Casimir inequalities for the spin-½ Heisenberg three-leg ladder

Each cell n ∈ ℤ has spins aₙ, bₙ and cₙ of length ½ (ħ = 1), and

H = Σₙ [aₙ·aₙ₊₁ + bₙ·bₙ₊₁ + cₙ·cₙ₊₁ + 2 (aₙ·bₙ + bₙ·cₙ)].

Bound the ground-state energy per cell, e, in exact rationals by adding angular momenta.

Bounds and percentage ranges are rounded outwards (lower ends down, upper ends up). The gap and percentages come from the printed bounds.

Averaged over n, let x = ⟨aₙ·aₙ₊₁ + cₙ·cₙ₊₁⟩/2, y = ⟨bₙ·bₙ₊₁⟩ and z = ⟨aₙ·bₙ + bₙ·cₙ⟩/2, so that e = 2x + y + 4z. A block here is two groups of spins, with one coupling inside each and one between them. The pairs in a group of total length A add up to [A(A + 1) − Σs(s + 1)]/2, and groups of lengths A ≥ B have a scalar product in [−B(A + 1), AB]. A block's lowest level, averaged over its images under the lattice's symmetries, is a linear inequality on the means, and a linear program combines these.

Single bonds give x ≥ −3/4, y ≥ −3/4 and z ≥ −3/4, so e ≥ −3/2 − 3/4 − 3 = −21/4 = −5.25.

Blocks of three spins:
- a₂·(a₁ + a₃) ≥ −½×(1 + 1), so x ≥ −1/2 (the last optimum had −3/4).
- b₂·(b₁ + b₃) ≥ −½×(1 + 1), so y ≥ −1/2 (was −3/4).
- b₁·(a₁ + c₁) ≥ −½×(1 + 1), so z ≥ −1/2 (was −3/4).
Then e = 2x + y + 4z ≥ −1 − 1/2 − 2 = −7/2 = −3.5. An optimal point is x = −1/2, y = −1/2, z = −1/2.

Blocks of four spins:
- a₂·(a₁ + b₂ + a₃) ≥ −½×(3/2 + 1), so 2x + z ≥ −5/4 (was −3/2).
- b₁·(a₁ + c₁ + b₂) ≥ −½×(3/2 + 1), so y + 2z ≥ −5/4 (was −3/2).
Then e = (2x + z) + (y + 2z) + z ≥ −5/4 − 5/4 − 1/2 = −3. An optimal point is x = −3/8, y = −1/4, z = −1/2. Such blocks of five or six gain nothing in x, y and z alone.

All two-group blocks of up to six among seven consecutive spins (ordered a₁, b₁, c₁, a₂, …), with 10 unknowns, stay at −3.

From above, take products of blocks in which two groups at full length are coupled to their least total spin. The projection theorem gives the moments, and a bond between blocks has their product. Periods of 1, 2 and 3 cells were searched.
- Single spins, repeated every two cells: point a₁, c₁, b₂ up and b₁, a₂, c₂ down. Then x = −1/4, y = −1/4 and z = −1/4, so e ≤ −7/4 = −1.75.
- Pairs, repeated every two cells: couple a₁ with a₂ to a singlet, so that ⟨a₁·a₂⟩ = −3/4; likewise b₁ with c₁; likewise b₂ with c₂. Then x = (−3/4 + 3×0)/4 = −3/16, y = 0 and z = (2×0 − 2×3/4)/4 = −3/8, so e ≤ −15/8 = −1.875.
- Up to five spins, repeated every two cells: couple a₁ + c₁ (spin 1) with b₁ to total spin ½, pointing up, so that, for example, ⟨a₁·b₁⟩ = −1/2, ⟨aᶻ₁⟩ = 1/3 and ⟨bᶻ₁⟩ = −1/6; likewise a₂ + c₂ with b₂, pointing down. Then x = −1/9, y = −1/36 and z = −1/2, so e ≤ −9/4 = −2.25.

Numerically, weighted clusters of 13 spins certify e ≥ −2.694 (1 s for the best cluster tried), and a matrix-product state of bond dimension 32 certifies e ≤ −2.638 (1 s). The gap between the rational bounds −3 and −9/4 is 0.750, about 28% of |e| ≈ 2.638. By the numerical bounds, the rational lower bound's own error is 40 to 49% of that gap.

The matrix-product state has x = −0.3095, y = −0.2080 and z = −0.4530 (uncertified). Its excess over −3 is the sum of each inequality's slack times its multiplier:

inequality | slack | multiplier | product
2x + z ≥ −5/4 | 0.1780 | 1 | 0.1780
y + 2z ≥ −5/4 | 0.1360 | 1 | 0.1360
z ≥ −1/2 | 0.0470 | 1 | 0.0470

These products, from the rounded means, add up to 0.3610.

With coupling J on the z bonds, e = 2x + y + 2Jz. Other blocks then matter too:
- b₂·(b₁ + a₂ + c₂ + b₃) ≥ −½×(2 + 1), so y + z ≥ −3/4.
- b₂·(b₁ + a₂ + b₃) ≥ −½×(3/2 + 1), so 2y + z ≥ −5/4.

J | optimal x, y, z | e ≥
0 to 1 | −1/2, −1/2, −1/4 | −3/2 − (1/2)J
1 to 4 | −3/8, −1/4, −1/2 | −1 − J